Rydberg blockade on a 10-site patch of the maple-leaf lattice, at detuning Δ = 3

10 atoms sit on a triangular grid of spacing 1 (dots are empty):
 .   1   .   2
   3   4   5   6
 7   8   9  10
A radius of 1.9 blockades 26 pairs. No such pair may be doubly excited. In units of half the Rabi frequency, H = −Σ σˣᵢ − Δk on the allowed configurations, where k counts excited atoms and Δ = 3. Bound the lowest energy E₀.

Bounds, including those on Hψ/ψ, ⟨k⟩ and the cliques' levels, are rounded outwards (lower ones down, upper ones up). Widths come from the printed bounds.

Keeping the blockade only inside the cliques {1}, {2}, {3,4,7,8}, {5,6,9,10} enlarges the space, which can only lower the energy. Each clique is then a superatom whose drive grows as √size, with lowest level −(3 + √(9 + 4×4))/2 = −4 and −(3 + √(9 + 4×1))/2 > −3.303, so E₀ ≥ −2×4 − 2×3.303 = −14.606.

Off-diagonal elements are ≤ 0, so E₀ ≥ min Hψ/ψ for any ψ > 0 (Barta). The N(k) configurations with k excitations leave at most F(k) atoms free to be excited. Take ψ = 1.47ᵏ. Then Hψ/ψ (last column) is lowest for an excited set that leaves the most free:
k | N | such a set | its free atoms | F | −k/1.47 − 3k − 1.47F ≥
0 | 1 | {} | {1…10} | 10 | −14.7
1 | 10 | {7} | {1,2,5,6,9,10} | 6 | −12.51
2 | 19 | {1,7} | {2,6,9,10} | 4 | −13.25
3 | 6 | {1,2,7} | {9} | 1 | −12.52
4 | 1 | {1,2,7,9} | {} | 0 | −14.73
So this ψ gives E₀ ≥ −14.73. From above, ψ = 5.2ᵏ weights the rows by N×27.04ᵏ ≈ 1, 270, 13,892, 118,624, 534,597. The unrounded weights give ⟨k⟩ ≥ 3.779, so E₀ ≤ −(3 + 2/5.2)⟨k⟩ ≤ −12.79.

Now let ψ be any function of k. Barta gives E₀ ≥ −13.53 if every ratio r(k) = ψ(k+1)/ψ(k) has F(k)r(k) ≤ 13.53 − 3k − k/r(k−1). Rounding each down:
  r(0) = 13.53/10 → 1.353
  r(1) = (13.53 − 3 − 1/1.353)/6 → 1.631
  r(2) = (13.53 − 6 − 2/1.631)/4 → 1.575
  r(3) = (13.53 − 9 − 3/1.575)/1 → 2.625
and finally 13.53 − 12 − 4/2.625 ≈ 0.0062 ≥ 0. This is a tridiagonal eigenproblem with squared off-diagonals (k+1)F(k) = 10, 12, 12, 4. Rayleigh's upper bound replaces F(k) by its mean (k+1)N(k+1)/N(k), giving 10, 2²×19/10 ≈ 7.60, 3²×6/19 ≈ 2.84, 4²×1/6 ≈ 2.67.

Or each excited atom brings its own factor:
atoms | neighbours | factor | true occupation ≈
7 | 7: {3,4,8} | 2.93 | 0.92
1 | 1: {3,4,5,8} | 2.93 | 0.92
2 | 2: {4,5,6,10} | 2.93 | 0.91
6 | 6: {2,5,9,10} | 0.27 | 0.001
3 | 3: {1,4,7,8,9} | 0.27 | <0.0001
10 | 10: {2,4,5,6,9} | 0.27 | 0.001
8 | 8: {1,3,4,5,7,9} | 0.27 | <0.0001
9 | 9: {3,4,5,6,8,10} | 2.93 | 0.91
5 | 5: {1,2,4,6,8,9,10} | 0.27 | <0.0001
4 | 4: {1,2,3,5,7,8,9,10} | 0.27 | <0.0001
Of the 37 configurations, none is worse than the first of these three:
  {8,10} excited, none free: −6 − 2/0.27 ≥ −13.408
  {6,8} excited, none free: −6 − 2/0.27 ≥ −13.408
  {4,6} excited, none free: −6 − 2/0.27 ≥ −13.408
So E₀ ≥ −13.408, against −14.73 with one factor.

Barta's and Rayleigh's bounds, each optimized separately, with parameters counted after symmetry and widths relative to the 1.215688 that driving provably gains below −12:
  ψ(k), from the two tridiagonal eigenvalues (4 parameters): [−13.5261, −12.8019], 60%
  a factor per excited atom (10 parameters): [−13.3636, −13.2153], 12%
  × a function of k (13 parameters): [−13.2366, −13.2154], 1.7%
  × a factor per free atom (21 parameters): [−13.21618, −13.21568], 0.041%
  × pair factors at distance 2 in the blockade graph (34 parameters): [−13.215704, −13.215688], 0.0013%
  eigenvector (all 37 configurations): [−13.215689, −13.215688]

Eigenvectors also give E₀ ≥ −12.3072 at Δ = 2.75 and −14.1355 at 3.25. By concavity in Δ, the ground state's ⟨k⟩ lies between 4(13.215688 − 12.3072) = 3.633952 and 4(14.1355 − 13.215688) = 3.679248. So a measurement finds the one maximum independent set with probability ≥ ⟨k⟩ − 3 ≥ 0.633952 (numerically 0.70).